SU(3) electrons at fillings 1/5, 3/5 and 11/10 of the n = 1 Landau level, with bare Coulomb repulsion

Electrons with three degenerate flavours on the infinite plane are confined to the n = 1 Landau level, with ν particles per flux quantum. Lengths are in magnetic lengths ℓ, and energies in e²/ℓ. The pair potential is v(r) = 1/r, with transform v̂(k) = 2π/k. The level's form factor is F = 1 − (1/2)x, with x = k². We bound ε, the least interaction energy per particle less the uniform mean field, over all flavour states, in this projected model.

Bounds are rounded outwards: lower ones and their terms down, and upper ones (the trial states' energies) up. Gaps and percentages come from the printed numbers.

The guiding centres Rⱼ have a structure factor s = ⟨|Σⱼ exp(ik·Rⱼ)|²⟩/N ≥ 0, averaged over angles and without the mean density's peak. Write x = k² and [f] = ∫s f exp(−x/2) dx. A particle has on average aₘ = 2ν − 2(−1)ᵐ + [Lₘ] ≥ 0 partners of relative angular momentum m, with Laguerre's Lₘ(x). Swapping a pair's flavours gives −(−1)ᵐ, so the SU(3) generators' structure factor, also nonnegative, has moments [Lₘ]′ = 16/3 − (4/3)aₘ for even m and −16/3 + (2/3)aₘ for odd m. With U = (1 − (1/2)x)²/(2√x), ε = ε₀ + [U]/2, where ε₀ = −½∫U exp(−x/2) dx = −0.469993, rounded down. Since s ≥ 0, any W ≤ U has [W] ≤ [U], and any Y ≥ 0 has [Y] ≥ 0. A certificate is a W whose moment the constraints bound from below. Interval arithmetic proves each inequality for all x > 0.

ν = 1/5.
W = 0.154L₀ + 0.035L₁ + 0.114L₂ + 0.021L₃ = 0.324 − 0.326x + 0.177x²/2 − 0.021x³/6 ≤ U

x | 0.5 | 1 | 1.8 | 4 | 7.6 | 10 | 15
U | 0.3977 | 0.1250 | 0.0037 | 0.2500 | 1.422 | 2.530 | 5.454
W | 0.1827 | 0.0830 | 0.0035 | 0.2120 | 1.422 | 2.414 | 3.534

So [W] = 0.424 − 0.648ν + 0.154a₀ + 0.035a₁ + 0.114a₂ + 0.021a₃, and ε ≥ −0.47000 + 0.14720 = −0.32280.

ν = 3/5.
W = (2819/30000)L₀ + 0.0916L₂ + 0.0092L₃ = 5843/30000 − 0.2108x + 0.1192x²/2 − 0.0092x³/6 ≤ U
Y = 0.0001L₀ ≥ 0

x | 0.5 | 1 | 2.1 | 4 | 7 | 11.4 | 15
U | 0.3977 | 0.1250 | 0.0009 | 0.2500 | 1.181 | 3.271 | 5.454
W | 0.1041 | 0.0420 | 0.0007 | 0.2070 | 1.114 | 3.266 | 5.268
Y | 0.0001 | 0.0001 | 0.0001 | 0.0001 | 0.0001 | 0.0001 | 0.0001

So [W] − [Y]′ = 0.3522 − (5843/15000)ν + 0.0941a₀ + 0.0916a₂ + 0.0092a₃, and ε ≥ −0.47000 + 0.05924 = −0.41076.

ν = 11/10. No short certificate was found that gains much.

Upper bounds come from Hartree–Fock states with full flavours and one partly filled. Uniform occupation f of a flavour gives its particles fε₀.

State | ν = 1/5 | ν = 3/5 | ν = 11/10
uniform occupation | −0.0939 | −0.2819 | −0.4315
stripes | −0.2539 (period 5.4) | −0.3721 (period 5.1) | −0.4447 (period 6.8)
triangular Wigner crystal | −0.2887 | −0.3742 (of holes) | −0.4479
triangular crystal of 2-particle bubbles | −0.2372 | −0.3781 (of holes) | −0.4386
triangular crystal of 3-particle bubbles | – | −0.3664 (of holes) | –

Optimized lower bounds follow, first from the pair constraints up to a given m, and last with one group of them left out.

Constraints | ν = 1/5 | ν = 3/5 | ν = 11/10 | Time
s ≥ 0 alone | −0.4700 | −0.4700 | −0.4700 | –
m ≤ 1 | −0.4700 | −0.4700 | −0.4700 | 0.08 s
m ≤ 3 | −0.3227 | −0.4104 | −0.4700 | 0.1 s
m ≤ 5 | −0.3104 | −0.4104 | −0.4700 | 0.1 s
m ≤ 7 | −0.3086 | −0.4103 | −0.4700 | 0.2 s
m ≤ 11 | −0.3086 | −0.4103 | −0.4700 | 0.2 s
m ≤ 15 | −0.3084 | −0.4102 | −0.4700 | 0.3 s
m ≤ 19 | −0.3083 | −0.4102 | −0.4700 | 0.3 s
m ≤ 18 without aₘ ≥ 0 | −0.4700 | −0.4700 | −0.4700 | –
m ≤ 19 without the flavour channel | −0.3083 | −0.4102 | −0.4700 | –

With gaps relative to the best trial energy:
At ν = 1/5, −0.3083 ≤ ε ≤ −0.2887 (6.8%); at maximal polarization, the pair constraints of the one partly filled flavour give ε ≥ −0.3081.
At ν = 3/5, −0.4102 ≤ ε ≤ −0.3781 (8.5%); at maximal polarization, the pair constraints of the one partly filled flavour give ε ≥ −0.4028.
At ν = 11/10, −0.4700 ≤ ε ≤ −0.4479 (4.9%); at maximal polarization, the pair constraints of the one partly filled flavour give ε ≥ −0.4485.

The first amplitudes at the relaxations' optima are uncertified, and 0 means under 0.0005. They're left out for ν = 11/10.

m | 0 | 1 | 2 | 3 | 4 | 5 | 6 | 7
pseudopotential Vₘ | 0.609 | 0.415 | 0.450 | 0.315 | 0.264 | 0.232 | 0.210 | 0.194
ν = 1/5: aₘ with pair constraints | 0 | 0 | 0 | 0 | 0 | 0 | 0 | 0
in the best trial state | 0 | 0.01 | 0 | 0.17 | 0 | 0.71 | 0 | 1.38
ν = 3/5: aₘ with pair constraints | 0 | 1.97 | 0 | 0 | 1.93 | 4.23 | 0 | 0
in the best trial state | 0 | 2.09 | 0 | 1.91 | 0 | 2.45 | 0 | 2.71